Temple's inequality for hard-core bosons on a graph of five sites and seven bonds

The bonds ⟨ij⟩ are 1–2, 1–3, 1–4, 2–3, 2–4, 3–4, 4–5. N bosons, at most one to a site, have H = Σ [V nᵢnⱼ − t(bᵢ†bⱼ + bⱼ†bᵢ)]. Enclose the lowest eigenvalue E₀ for
  (a) N = 3; t = 1; V = 1
  (b) N = 3; t = 1; V = 2
  (c) N = 3; t = 1 on 4–5 and 2 elsewhere; V = 1 on 4–5, −2 on 1–2, 1–3, 2–3 and −4 elsewhere

Bounds on energies and overlaps are rounded outwards (lower ones down, upper ones up). Percentages come from the rounded numbers as printed.

(a) No off-diagonal element is positive, so by Perron–Frobenius some ground state is nonnegative and has every symmetry. Up to the site permutations (1 2 3) and (1 2), the amplitudes (with their weights) are ψ₁ on 11100 (1), ψ₂ on 11010 (3), ψ₃ on 11001 (3), ψ₄ on 10011 (3). The weight w counts the configurations that share an amplitude. H is symmetric for the squared norm Σ wψ², and ⟨H⟩ = Σ wψ(Hψ)/Σ wψ². On the amplitudes, H acts as
  (Hψ)₁ = 3ψ₁ − 3ψ₂
  (Hψ)₂ = −ψ₁ + ψ₂ − ψ₃
  (Hψ)₃ = −ψ₂ − ψ₃ − 2ψ₄
  (Hψ)₄ = −2ψ₃

Delete row and column 3. What is left maps (1, 1, 1) to (0, 0, 0), so none of its levels is below the smallest entry-by-entry ratio of the second vector to the first (Barta). By interlacing, the second level of these equations is at least β = 0. Then ⟨(H − E₀)(H − β)⟩ ≥ 0 gives E₀ ≥ ⟨H⟩ − σ²/(β − ⟨H⟩), for a state of variance σ² with ⟨H⟩ < β (Temple), while E₀ ≤ ⟨H⟩.

ψ = (1, 1, 4, 3) has Hψ = (0, −4, −11, −8), and
  ⟨ψ|ψ⟩ = 1 + 3 + 48 + 27 = 79
  ⟨ψ|Hψ⟩ = −12 − 132 − 72 = −216
  ⟨Hψ|Hψ⟩ = 48 + 363 + 192 = 603
So ⟨H⟩ = −216/79 ≤ −2.7341 and σ² = 603/79 − (216/79)² ≈ 0.1572. In terms of the three sums, Temple's bound is (β⟨ψ|Hψ⟩ − ⟨Hψ|Hψ⟩)/(β⟨ψ|ψ⟩ − ⟨ψ|Hψ⟩), so E₀ ≥ [−603]/[216] = −67/24 ≥ −2.7917.

ψ = (1, 2, 7, 5) has Hψ = (−3, −6, −19, −14), and
  ⟨ψ|ψ⟩ = 1 + 12 + 147 + 75 = 235
  ⟨ψ|Hψ⟩ = −3 − 36 − 399 − 210 = −648
  ⟨Hψ|Hψ⟩ = 9 + 108 + 1083 + 588 = 1788
So ⟨H⟩ = −648/235 ≤ −2.7574 and σ² = 1788/235 − (648/235)² ≈ 0.0050. Then E₀ ≥ [−1788]/[648] = −149/54 ≥ −2.7593. This state's squared overlap with the ground state is at least (β − ⟨H⟩)/(β − E₀) (Eckart), and so by the lower bound at least 0.999.

Hence −2.7593 ≤ E₀ ≤ −2.7574, a gap of 0.051% of the trial energy's depth below the best unsymmetrized configuration (at 1). Numerically (uncertified) E₀ ≈ −2.75877, so the upper bound has 72% of the slack.

(b) Now
  (Hψ)₁ = 6ψ₁ − 3ψ₂
  (Hψ)₂ = −ψ₁ + 4ψ₂ − ψ₃
  (Hψ)₃ = −ψ₂ − 2ψ₄
  (Hψ)₄ = −2ψ₃ + 2ψ₄

Delete row and column 3. What is left maps (1, 1, 1) to (3, 3, 2), so β = 2.

ψ = (0, 1, 4, 2) has Hψ = (−3, 0, −5, −4), and
  ⟨ψ|ψ⟩ = 3 + 48 + 12 = 63
  ⟨ψ|Hψ⟩ = −60 − 24 = −84
  ⟨Hψ|Hψ⟩ = 9 + 75 + 48 = 132
So ⟨H⟩ = −84/63 = −4/3 ≤ −1.3333 and σ² = 132/63 − (84/63)² ≈ 0.3175. Then E₀ ≥ [2·(−84) − 132]/[2·63 + 84] = −10/7 ≥ −1.4286.

ψ = (1, 3, 15, 9) has Hψ = (−3, −4, −21, −12), and
  ⟨ψ|ψ⟩ = 1 + 27 + 675 + 243 = 946
  ⟨ψ|Hψ⟩ = −3 − 36 − 945 − 324 = −1308
  ⟨Hψ|Hψ⟩ = 9 + 48 + 1323 + 432 = 1812
So ⟨H⟩ = −1308/946 = −654/473 ≤ −1.3826 and σ² = 1812/946 − (1308/946)² ≈ 0.0037. Then E₀ ≥ [2·(−1308) − 1812]/[2·946 + 1308] = −1107/800 ≥ −1.3838. This state's squared overlap with the ground state is at least 0.999.

Hence −1.3838 ≤ E₀ ≤ −1.3826, a gap of 0.035% of the trial energy's depth below the best unsymmetrized configuration (at 2). Numerically E₀ ≈ −1.38323, so the upper bound has 53% of the slack.

(c) Now
  (Hψ)₁ = −6ψ₁ − 6ψ₂
  (Hψ)₂ = −2ψ₁ − 14ψ₂ − ψ₃
  (Hψ)₃ = −ψ₂ − 6ψ₃ − 4ψ₄
  (Hψ)₄ = −4ψ₃ − 7ψ₄

Delete row and column 2. What is left maps (1, 1, 1) to (−6, −10, −11), so β = −11.

ψ = (2, 3, 0, 0) has Hψ = (−30, −46, −3, 0), and
  ⟨ψ|ψ⟩ = 4 + 27 = 31
  ⟨ψ|Hψ⟩ = −60 − 414 = −474
  ⟨Hψ|Hψ⟩ = 900 + 6348 + 27 = 7275
So ⟨H⟩ = −474/31 ≤ −15.2903 and σ² = 7275/31 − (474/31)² ≈ 0.8835. Then E₀ ≥ [−11·(−474) − 7275]/[−11·31 + 474] = −2061/133 ≥ −15.4963.

ψ = (9, 14, 2, 1) has Hψ = (−138, −216, −30, −15), and
  ⟨ψ|ψ⟩ = 81 + 588 + 12 + 3 = 684
  ⟨ψ|Hψ⟩ = −1242 − 9072 − 180 − 45 = −10539
  ⟨Hψ|Hψ⟩ = 19044 + 139968 + 2700 + 675 = 162387
So ⟨H⟩ = −10539/684 = −1171/76 ≤ −15.4078 and σ² = 162387/684 − (10539/684)² ≈ 0.0047. Then E₀ ≥ [−11·(−10539) − 162387]/[−11·684 + 10539] = −5162/335 ≥ −15.4090. This state's squared overlap with the ground state is at least 0.999.

Hence −15.4090 ≤ E₀ ≤ −15.4078, a gap of 0.022% of the trial energy's depth below the best unsymmetrized configuration (at −10). Numerically E₀ ≈ −15.40865, so the upper bound has 71% of the slack.